Bosons with pair hopping on the triangular superlattice at filling 1/2

Each site of the infinite triangular superlattice (a triangular lattice with A on one of its three sublattices and B on the others) holds any number of bosons, n = b†b. An A site (1/3 of all) has 6 AB bonds, and a B site has 3 AB bonds and 3 BB bonds.
H = −Σ_AB K_ij − 2 Σ_BB K_ij + Σ u_i, with K_ij = b_i†b_j + (3/2)b_i†²b_j² + h.c. and u = 30n(n − 1), to which B sites add −12n.
Bound e, the lowest energy per site at mean density ⟨n⟩ = 1/2.

Bounds and percentage ranges are rounded outwards (lower ends down, upper ends up). Gaps and other percentages come from the printed numbers.

Anderson's bound writes H as a sum of overlapping cluster Hamiltonians h, each at least its lowest level. A chemical potential handles the density: replacing u by v = u + 10.92n shifts e by 5.46. Each h conserves N = Σ n, so small N can be diagonalized (levels at or near the minimum are rounded down, to certified floors). For the tail of large N, h is bounded by a sum of one-site floors, since K_ij ≤ κ_i + κ_j with κ = −½n + (3/2)n².
An AB bond, from A to B, has h = −K₁₂ + (1/6)v₁ + (1/9)v₂. On |0, 2⟩, |1, 1⟩, |2, 0⟩ it is [482/75, −√2, −3; −√2, 1.7, −√2; −3, −√2, 13.64]. For N = 0…2 the lowest levels are 0, −0.5432, 0.908. For whole n the floor is 3.5n² − 2.68n ≥ n − 0.18 on A and (11/6)n² − (443/150)n ≥ n − 2.12 on B, so h ≥ N − 2.3, which is at least −0.3 from N = 2 on.
A BB bond has h = −2K₁₂ + (2/9)(v₁ + v₂). On |1, 1⟩, |2, 0⟩ (symmetrized) it is [−0.48, −4; −4, 514/75]. For N = 0…2 the lowest levels are 0, −2.2401, −2.2397. For whole n the floor is (11/3)n² − (443/75)n ≥ 5n − 7.24 on each end, so h ≥ 5N − 14.48, which is at least 0.52 from N = 3 on.
So e ≥ −5.46 + 2 × (−0.5432) − 2.2401 ≥ −8.787.

For the star of bonds around an A site, let h be 0.53u + 6.27n at the centre, plus the mean of 0.2u + 2.04n − 3.18K over its 6 AB neighbours. For N = 0…8 the lowest levels are 0, −0.316, −0.565, −0.743, −0.84, −0.8419, −0.723, 0.381, 1.643, and none is below 3.065 from there to N = 21. For whole n the floor is 11.13n² − 8.04n ≥ 0.6n on the centre and 0.205n² − 0.795n ≥ 0.6n − 2.34 on each of 6 tips, so h ≥ 0.6N − 14.04, which is at least −0.84 from N = 22 on.
For the star of bonds around a B site, let h be 0.51u + 4.81n at the centre, plus the mean of 0.235u + 1.5n − 1.41K over its 3 AB neighbours, plus the mean of 0.39u + 3.44n − 3K over its 3 BB neighbours. For N = 0…8 the lowest levels are 0, −2.78, −3.86, −4.3917, −4.386, −4.04, −3.445, −2.475, 1.888. For whole n the floor is 8.685n² − 14.405n ≥ 3n − 8.72 on the centre, 1.645n² − 1.615n ≥ 3n − 2.97 on each of 3 tips and 2.4n² − (286/75)n ≥ 3n − 331/75 on each of 3 tips, so h ≥ 3N − 30.87, which is at least −3.87 from N = 9 on.
The stars add up to H with u replaced by u + 9.27n, so e ≥ −4.635 + 1/3 × (−0.8419) + 2/3 × (−4.3917) ≥ −7.844.

Trial states bound e from above. The best Gutzwiller product of one-site states that was found has probabilities P(0), P(1), … ≈ 0.884, 0.114, 0.002, <0.001, … with |⟨b⟩| = 0.34 on A, and 0.321, 0.667, 0.012, <0.001, … with |⟨b⟩| = 0.59 on B. From its unrounded amplitudes, on-site energy −4.977 and hopping −2.341 give e ≤ −7.318. Products of clusters of 2 and 1 sites, holding 1/3 of the BB bonds, give −7.359. Those of 3 sites, holding 1/3 of the AB bonds and 1/3 of the BB bonds, give −7.374. Those of 4 sites, holding 5/12 of the AB bonds and 5/12 of the BB bonds, give −7.391.

In the table, a cluster's bonds first have equal weights within a class, each with its share of its ends. Then each u, n and bond gets its own weight. The chemical potential is optimized for every entry. Sectors up to the listed N are certified one by one, on symmetric states, which hold the lowest level by Perron–Frobenius. A star's rim is the bonds among its tips. An asterisk means that the tail's floor is reached, so a higher N could do better. Gaps from the reweighted bounds to −7.391 are relative to T = 2.39, the size of the hopping energy in the cluster product.
clusters | sites | N ≤ | states in the largest sector | e ≥ (equal) | e ≥ (reweighted) | gap | seconds
bonds | 2, 2 | 24 | 25 | −8.787 | −8.437 | 44% | 0.2
triangles | 3 | 5 | 12 | −8.149 | −8.149 | 32% | 0.04
two triangles on one bond | 4, 4 | 6 | 50 | −8.130 | −8.030 | 27% | 0.2
stars | 7, 7 | 21 | 15895 | −7.918 | −7.843* | 19% | 10
stars with their rims | 7, 7 | 10 | 1506 | −7.833 | −7.779 | 16% | 0.9

Once averaged over the lattice's symmetries, a state has the same ⟨n⟩, ⟨u⟩ and ⟨K⟩ throughout each class, and reweighting exploits that. The optimum of the equally weighted stars with their rims has these uncertified averages:
part | averages | its best share of the class's u or K
α: 1 A site of degree 6 | ⟨n⟩ = 0.13, ⟨u⟩ = 0.15 | 0.99
β: 6 B sites of degree 3 | ⟨n⟩ = 0.71, ⟨u⟩ = −7.31 | 1.00
6 AB bonds α–β | ⟨K⟩ = 0.52 | 1.00
6 BB bonds β–β | ⟨K⟩ = 1.02 | 0.99
γ: 1 B site of degree 6 | ⟨n⟩ = 0.67, ⟨u⟩ = −7.30 | <0.01
δ: 3 A sites of degree 3 | ⟨n⟩ = 0.10, ⟨u⟩ = 0.08 | 0.01
ε: 3 B sites of degree 3 | ⟨n⟩ = 0.68, ⟨u⟩ = −7.57 | <0.01
3 AB bonds γ–δ | ⟨K⟩ = 0.45 | <0.01
3 BB bonds γ–ε | ⟨K⟩ = 0.92 | 0.01
6 AB bonds δ–ε | ⟨K⟩ = 0.47 | <0.01
After reweighting, and leaving out any cluster whose bonds get almost no weight, ⟨u⟩ = 0.14 on A sites, ⟨u⟩ = −7.31 on B sites, ⟨K⟩ = 0.51 on AB bonds and ⟨K⟩ = 0.97 on BB bonds. Leaving the weights of n, of u or of the bonds unoptimized gives −7.825, −7.820 or −7.821. With all weights free, also making equivalent sites agree on every P(n) up to n = 4 gives −7.778. Thus −7.778 ≤ e ≤ −7.391, and the Gutzwiller bound is too high by 3.0% to 20% of T.

With the hopping scaled by s, using reweighted stars with their rims:
s | e ≥ | Gutzwiller e ≤ | its largest |⟨b⟩|
1/4 | −6.268 | −6.208 | 0.45
1/2 | −6.633 | −6.472 | 0.48
3/4 | −7.127 | −6.825 | 0.53
5/4 | −8.604 | −8.017 | 0.66
As e is concave in s, the true hopping energy at s = 1 is at least (−8.604 + 7.391)/0.25 = −4.852 and at most (−7.391 + 6.633)/0.5 = −1.516.